Weighted clusters for the SU(3) Heisenberg model on a modulated diamond lattice, J = (0.2, 0.5, 1, 0.2)

SU(3) spins, each with three colours, sit on an infinite diamond lattice with a periodic pattern of couplings. Its 3D cell has eight sites (A1, A2, B1, B2, C1, C2, D1, D2), and B2(0,1,0) is B2 shifted by (0,1,0) cells. Each cell's 16 bonds form four symmetry classes:
class 1, J₁ = 0.2: A1–B1, A1–B2, A2–B1, A2–B2(0,1,0) (making chains)
class 2, J₂ = 0.5: C1–D1, C1–D2(0,1,−1), C2–D1(0,−1,1), C2–D2(1,0,0) (making chains)
class 3, J₃ = 1: A1–D1(−1,0,0), A1–D2, A2–D1, A2–D2(1,1,0) (making chains)
class 4, J₄ = 0.2: B1–C1(0,0,1), B1–C2, B2–C1, B2–C2(−1,0,−1) (making chains)
H = Σ J Pᵢⱼ counts each bond once. Pᵢⱼ swaps two sites' colours. Bound the ground-state energy per site, e.

Bounds are rounded outwards (lower ones down, upper ones up). Unless stated otherwise, gaps and percentages come from the printed numbers.

Let p₁, p₂, p₃, p₄ be the means of ⟨P⟩ over each class. Then e = 0.1 p₁ + 0.25 p₂ + 0.5 p₃ + 0.1 p₄. The contents of Young diagrams with at most three rows show p₂ + 2p₄ ≥ −2 on a three-arm star (C1, B2, D1, B1(0,0,−1)), p₂ + 2p₃ ≥ −2 on a three-arm star (D1, A2, C1, A1(1,0,0)) and 2p₁ + 2p₃ ≥ −2 on a four-arm star (A1, B1, B2, D2, D1(−1,0,0)). Multiplying by 0.05, 0.2 and 0.05 and summing gives e ≥ −0.6000.

Any state bounds e from above. These repeat a unit along the given cell vectors, perhaps with commuting or disjoint gates on top, so that interval arithmetic can evaluate them on the infinite lattice.
optimized unit | repeated by | e ≤
eight unentangled spins | (1,0,0) (0,1,0) (0,0,1) | 10⁻⁶
one 10-site and two 3-site clusters | (1,0,0) (1,−1,1) (0,1,1) | −0.2700
one 10-site and two 3-site clusters joined by three 3-site gates | (1,0,0) (1,−1,1) (0,1,1) | −0.3041

For Anderson's cluster bound, spread one cell's total couplings, 0.8 for p₁, 2 for p₂, 4 for p₃ and 0.8 for p₄, over the matching terms in a cluster, to make an operator W. Averaged over its symmetry copies, ⟨W⟩ = 8e in the ground state, so e ≥ λ/8 for its lowest eigenvalue λ. The weights can be tuned, and other terms added with weights that cancel over equivalent places, since neither changes that average. These are four of 20 clusters tried with tuned weights, each the best trade-off of bound and simplicity in its size range, except II, picked as a weaker contrast:
I, a hexagon with two of its twelve neighbours: A1, B1, A2, D1, C1, B2, A1(1,0,0), B2(0,1,0)
II, a class-2 bond with five of its six neighbours and one further site: C1, D1, A1(1,0,0), A2, B1(0,0,−1), B2, C2(0,1,−1), A1
III, a hexagon with four of its twelve neighbours: A1, B1, A2, D1, C1, B2, A1(1,0,0), A2(0,−1,0), B2(0,1,0), D2(0,1,−1)
IV, a hexagon with four of its twelve neighbours and one further site: A1, B1, A2, D1, C1, B2, A1(1,0,0), A2(0,−1,0), B2(0,1,0), C2, D2(1,0,0)

The table has certified lower bounds on e, with the number of free weights in brackets. The gap is from a row's best bound to the best trial state's energy, relative to 0.6208, that state's depth below the infinite-temperature energy 19/60.
cluster | sites | bonds by class | equal weights | tuned weights | added pair terms | added three-site terms | gap | seconds
I | 8 | 4+1+2+1 | −0.6103 | −0.5911 (4) | −0.5889 (7) | −0.5860 (12) | 45% | 0.6
II | 8 | 1+2+2+2 | −0.6231 | −0.6227 (3) | −0.6227 (5) | −0.6227 (9) | 51% | 0.5
III | 10 | 5+2+2+1 | −0.6991 | −0.5852 (6) | −0.5750 (14) | not run | 44% | 2
IV | 11 | 5+2+4+2 | −0.5647 | −0.5538 (9) | −0.5510 (25) | not run | 40% | 9
On IV, tuned weights close 4.2% of the gap from −0.5647 and added pair terms 1.1%.

Number the sites of IV from 1 to 11. Each row's terms share its weight evenly.
for | terms | equal weight | mean in a ground state of that W | tuned weight
p₁ | 1–2 | 0.16 | −0.893 | 0.14
p₁ | 1–6 | 0.16 | −0.371 | 0.17
p₁ | 2–3 | 0.16 | 0.152 | 0.22
p₁ | 3–9 | 0.16 | −0.642 | 0.15
p₁ | 6–8 | 0.16 | −0.216 | 0.12
p₂ | 4–5 | 1 | −0.720 | 1.12
p₂ | 10–11 | 1 | −0.463 | 0.88
p₃ | 3–4 | 1 | −0.567 | 1.08
p₃ | 4–7 | 1 | −0.525 | 1.18
p₃ | 7–11 | 1 | −0.517 | 1.01
p₃ | 8–11 | 1 | −0.881 | 0.73
p₄ | 2–10 | 0.4 | −0.740 | 0.35
p₄ | 5–6 | 0.4 | −0.583 | 0.45
Equal weights let p₃ be −0.881 on 8–11 but −0.517 on the equivalent 7–11. Tuning gives these two terms the weights 0.73 and 1.0, and both means become −0.593 in a mixture of the tuned W's lowest states. For the Young diagrams [5,3,3], [4,4,3], [5,4,2], [6,3,2], [5,5,1], W's lowest levels are −4.4314, −4.4301, −4.2131, −4.0747, −3.5395, and no other sector goes below the least of them. With these rounded weights, interval Cholesky factorization proves W ≥ −4.4315, so e ≥ −0.5540. The table's −0.5538 comes from a separate certificate, with the weights tuned to seven decimals.

That optimum still tells apart operators that the lattice makes equivalent. Added terms equalize the sets (a), (b) and (c) in turn, each the best of up to four tried, using four of the 16 further free weights.
set | added terms | mean just before its turn | weight
(a) | P on 1–9 | 0.051 | −0.035
(a) | P on 2–8 | 0.479 | −0.005
(a) | P on 3–6 | 0.500 | 0.04
(b) | P on 2–6 | 0.048 | −0.041
(b) | P on 2–9 | 0.369 | 0.041
(c) | P on 3–10 | 0.165 | 0.052
(c) | P on 5–8 | 0.025 | −0.052
The 13 earlier weights are now 0.149, 0.127, 0.225, 0.158, 0.141, 1.031, 0.969, 1.046, 1.146, 1.063, 0.745, 0.401, 0.399. With this rounding, W ≥ −4.4106, so e ≥ −0.5514, a gain of 0.0026. With unrounded weights, the three steps bring 42%, 39% and 19% of the gain. The table's −0.5510 comes from a separate certificate, with all 25 free weights tuned to seven decimals.

The best lower bound is the table's entry for IV with added pair terms, whose certificate isn't printed. So −0.5510 ≤ e ≤ −0.3041, which is 0.3041 to 0.5510 below the unentangled state's 0. Diagonalizing 8 sites with periods (1,0,0) (0,1,0) (0,0,1) gives an uncertified −0.3282.
uncertified mean | optimum of cluster IV | best trial state | difference × coefficient in e
p₁ | −0.3322 | 0.2499 | 0.0582
p₂ | −0.5895 | −0.0605 | 0.1323
p₃ | −0.5992 | −0.5836 | 0.0078
p₄ | −0.7081 | −0.2223 | 0.0486
The last column adds up to 0.2469, which is cluster IV's gap.

Retuning cluster I, without added terms, at other values of J₁ gives these bounds, beside its uncertified means:
J₁ | e ≥ | p₁ | p₂ | p₃ | p₄
−0.4 | −0.7146 | 0.78 | −0.37 | −0.77 | −0.80
−0.2 | −0.6418 | 0.66 | −0.30 | −0.83 | −0.86
0 | −0.5871 | 0.30 | −0.24 | −0.87 | −0.90
0.4 | −0.6354 | −0.52 | −0.63 | −0.61 | −0.67
0.6 | −0.6926 | −0.61 | −0.78 | −0.52 | −0.55
1 | −0.8183 | −0.64 | −0.80 | −0.48 | −0.54